Bound states of a tree with nine attractive vertices and two leads

The wires are DF, DG of length 1; AB, AC, BD, GI, HJ, HK of length 2; DE, EH of length 3. Half-infinite leads start at A and H. A continuous ψ has the energy ∫ψ′² + Σαψ(vertex)², with α = −3/2 at A, B, H and I; α = −1 at D, G and J; α = −1/2 at E and K; α = 0 at C and F. Count the levels λ = −κ² below the continuum, and bound them.

Bounds on λ and κ are rounded outwards (lower ones down, upper ones up), and for the supersolution κ coth κℓ is rounded down and κ/sinh κℓ up. Percentages and factors come from the printed bounds, and are rounded up.

For given vertex values, named after the vertices, the least energy is approached with ψ linear on the wires and nearly constant on the leads:

−A²/2 − B²/2 + C²/2 + 11D²/6 + E²/6 + F² + G²/2 − H²/6 − I² − J²/2 − AB − AC − BD − 2DE/3 − 2DF − 2DG − 2EH/3 − GI − HJ − HK
= (1/2)(C − A)² − (A + B/2)² − (1/4)(B + 2D)² + (F − D)² − (I + G/2)² + (3/4)(G − 4D/3)² + (1/2)(D − 2E/3)² − (1/18)(E + 6H)² − (1/2)(J + H)² + (7/3)(H − 3K/14)² − (3/28)K².

With six negative squares, there are exactly six negative levels.

Cutting every wire at its midpoint lowers all levels, and forcing ψ = 0 at a vertex's neighbours raises the lowest. Either way, each attractive vertex is left at the centre of a star, whose κ solves one equation.

vertex | cut star | pinned star
A | κ[1 + 2 tanh(κ)] = 3/2, κ ≤ 0.686 | κ[1 + 2 coth(2κ)] = 3/2, κ ≥ 0.345
B | κ[2 tanh(κ)] = 3/2, κ ≤ 0.991 | κ[2 coth(2κ)] = 3/2, κ ≥ 0.643
D | κ[2 tanh(κ/2) + tanh(κ) + tanh(3κ/2)] = 1, κ ≤ 0.569 | unbound: Σ1/ℓ = 17/6 ≥ 1
E | κ[2 tanh(3κ/2)] = 1/2, κ ≤ 0.436 | unbound: Σ1/ℓ = 2/3 ≥ 1/2
G | κ[tanh(κ/2) + tanh(κ)] = 1, κ ≤ 0.888 | unbound: Σ1/ℓ = 3/2 ≥ 1
H | κ[1 + 2 tanh(κ) + tanh(3κ/2)] = 3/2, κ ≤ 0.557 | κ[1 + 2 coth(2κ) + coth(3κ)] = 3/2, κ ≥ 0.128
I | κ[tanh(κ)] = 3/2, κ ≤ 1.622 | κ[coth(2κ)] = 3/2, κ ≥ 1.49
J | κ[tanh(κ)] = 1, κ ≤ 1.2 | κ[coth(2κ)] = 1, κ ≥ 0.957
K | κ[tanh(κ)] = 1/2, κ ≤ 0.772 | unbound: Σ1/ℓ = 1/2 ≥ 1/2

So −2.64 ≤ λ₁ ≤ −2.22.

For given vertex values, the least energy plus κ²∫ψ² is a quadratic form. Its matrix Q has the diagonal α + κ×(leads) + Σκ coth κℓ and the off-diagonals −κ/sinh κℓ. At κ = 1.51, (κ coth κℓ, κ/sinh κℓ) is (1.664, 0.702) for ℓ = 1; (1.517, 0.148) for ℓ = 2; (1.510, 0.033) for ℓ = 3. Rounded down and applied to (1, 1, 1, 1, 1, 1, 2, 1, 20, 1, 1), Q gives

A: 3.044×1 − 0.148×(1 + 1) = 2.748
B: 1.534×1 − 0.148×(1 + 1) = 1.238
C: 1.517×1 − 0.148×1 = 1.369
D: 5.355×1 − 0.148×1 − 0.033×1 − 0.702×(1 + 2) = 3.068
E: 2.520×1 − 0.033×(1 + 1) = 2.454
F: 1.664×1 − 0.702×1 = 0.962
G: 2.181×2 − 0.702×1 − 0.148×20 = 0.7
H: 4.554×1 − 0.033×1 − 0.148×(1 + 1) = 4.225
I: 0.017×20 − 0.148×2 = 0.044
J: 0.517×1 − 0.148×1 = 0.369
K: 1.017×1 − 0.148×1 = 0.869

Such a positive vector with no negative row (a supersolution) makes Q positive semidefinite, so λ₁ ≥ −2.2801. In general Q has one negative pivot for each level below −κ². Take the pivots from A to K.

At κ = 1.504 they are 3.03, 1.52, 1.50, 5.32, 2.51, 1.57, 2.07, 4.53, 0.00066, 0.506, 1.01, and at 1.503 the negative one is I's −0.00036, so −2.2621 ≤ λ₁ ≤ −2.2590.
At κ = 0.995 they are 1.56, 0.517, 0.979, 3.50, 1.50, 1.10, 1.10, 2.55, −0.537, 0.0028, 0.180, and at 0.994 the negative ones are I's −0.54 and K's −0.00080, so −0.9901 ≤ λ₂ ≤ −0.9880.
At κ = 0.783 they are 0.992, 0.091, 0.584, 1.42, 1.08, 0.612, −0.091, 1.78, 0.629, −0.212, 0.309, and at 0.782 the negative ones are G's −0.20, I's −0.056 and J's −0.21, so −0.6131 ≤ λ₃ ≤ −0.6115.
At κ = 0.488 they are 0.287, −0.841, 0.497, 2.35, 0.562, 0.668, 0.067, 0.660, −3.87, −0.609, 0.00074, and at 0.487 the negative ones are B's −0.85, I's −4.1, J's −0.61 and K's −0.00053, so −0.23815 ≤ λ₄ ≤ −0.23716.
At κ = 0.429 they are 0.163, −1.47, 0.399, 2.04, 0.467, 0.568, −0.243, 0.579, −0.162, −0.535, 0.0084, and at 0.428 the negative ones are B's −1.5, G's −0.25, I's −0.18, J's −0.56 and K's −0.0062, so −0.18405 ≤ λ₅ ≤ −0.18318.
At κ = 0.0645 they are −0.430, 0.084, −2.91, 2.95, 0.138, 0.571, −0.252, −0.123, 7.14, −0.500, 1.7×10⁻⁵, and at 0.0644 the negative ones are A's −0.43, C's −2.9, G's −0.25, H's −0.12, J's −0.50 and K's −0.00025, so −0.004161 ≤ λ₆ ≤ −0.004147.

Against those upper bounds, κ² of the deepest cut stars overstates the binding energies by at most 17%, 46%, 61%, a factor of 3.4, a factor of 3.3 and a factor of 114, and the supersolution, with κ set just above the numerical ground state's, overstates the first by at most 0.94%.

With R the inverse of the zero-energy form's matrix, changing one α by −1/Rᵥᵥ makes that form singular, and a level passes through zero.

vertex | α | Rᵥᵥ | the count becomes
A | −3/2 | −8 | 5 for α ≥ −11/8 ≈ −1.38
B | −3/2 | −28 | 5 for α ≥ −41/28 ≈ −1.46
C | 0 | −6 | 5 for α ≥ 1/6 ≈ 0.167
D | −1 | −6 | 5 for α ≥ −5/6 ≈ −0.833
E | −1/2 | −18 | 5 for α ≥ −4/9 ≈ −0.444
F | 0 | −5 | 5 for α ≥ 1/5
G | −1 | −28/3 | 5 for α ≥ −25/28 ≈ −0.893
H | −3/2 | 0 | 6 for every α
I | −3/2 | −10/3 | 5 for α ≥ −6/5
J | −1 | −2 | 5 for α ≥ −1/2
K | −1/2 | −28/3 | 5 for α ≥ −11/28 ≈ −0.393